Eight spin-polarized electrons on Haldane's sphere at 2l = 16 with V₃ repulsion

N = 8 spin-polarized electrons share the 17 orbitals of one Landau level on a sphere, a finite shell with l = 8. That is one flux quantum below the value 2l = 2 N + 1 of the anti-Pfaffian ν = 1/2 state. With n_m the number of pairs of angular momentum 2l − m (m odd), and Haldane's pseudopotentials V_m as coefficients,
H = n₃.
Bound the ground-state energy E.

Bounds are rounded outwards (lower ones down, upper ones up). Gaps come from the printed numbers.

The 8 numbers n_m ≥ 0 sum to 28. Spread evenly over the pair states they give 5.559, the mean energy of all 24,310 states. The occupations 11000000011111100 of the L_z orbitals give E ≤ 3.882. An unrestricted determinant (0.1 s) gives E ≤ 3.561. The best vector in 910 occupation states (60 ms) gives E ≤ 2.624. Gaps to the best upper bound are given as shares of the 2.935 gained below that mean.

Minimizing ⟨H⟩ over mean n_m, under conditions that every state obeys, bounds E from below. The rank-k density multipole has the square G_k = 8 + 2 Σ R_k(m) n_m ≥ 0, where the 6j symbol in R_k(m) = 17(−1)^m{8 8 16−m; 8 8 k} makes it a polynomial in x = (16 − m)(17 − m)/144 − 1: R₁ = x, R₂ = (144 x² + x − 48)/95.
The G_k with k ≤ 10 leave the bound at the trivial 0. So does the full linear program, which leaves a gap of 89%.

For cubic O, O†O + OO† has no three-body part, so it constrains the n_m too. Its positivity for O = a†a†a† (T1: 19 blocks up to 3×3, 30 ms) gives 1.458 (gap 40%). Adding O = a†a†a (T2: 23 blocks up to 8×8, 90 ms) gives 1.818 (gap 27%). In all, 1.818 ≤ E ≤ 2.624, with the lower bound from the run with T2, whose own certificate isn't printed.

The mean n_m at each optimum, and the structure factor from all the unrounded n_m (uncertified):
m | x | spread evenly | linear program | + T1, T2 | best trial
1 | 0.67 | 6.38 | 7.37 | 5.43 | 5.62
3 | 0.26 | 5.56 | 0 | 1.82 | 2.62
5 | −0.08 | 4.74 | 5.30 | 8.40 | 7.55
7 | −0.38 | 3.91 | 7.91 | 4.02 | 3.61
9 | −0.61 | 3.09 | 2.08 | 5.15 | 4.75
11 | −0.79 | 2.26 | 5.21 | 2.22 | 2.43
13 | −0.92 | 1.44 | 0.12 | 0.58 | 0.79
15 | −0.99 | 0.62 | 0 | 0.38 | 0.62
G_k/8 for k = 1, …, 12, linear program: 0, 0.70, 1.67, 0, 0, 0, 1.09, 0.92, 0.56, 1.50, 0.62, 0.
+ T1, T2: 0.02, 0.23, 1.44, 0.60, 0.35, 0.27, 0.57, 1.35, 1.00, 0.42, 0.34, 0.51.
Best trial: 0.07, 0.41, 1.16, 0.61, 0.42, 0.33, 0.53, 1.23, 0.88, 0.45, 0.37, 0.54.

With the same H and other fluxes:
2l | E ≥ | E ≤
14 | 3.086 | 3.362
15 | 2.422 | 3.112
16 | 1.818 | 2.624
17 | 1.278 | 2.013
The cusp E(15) + E(17) − 2E(16) lies between −1.548 and 1.489, which leaves its sign open.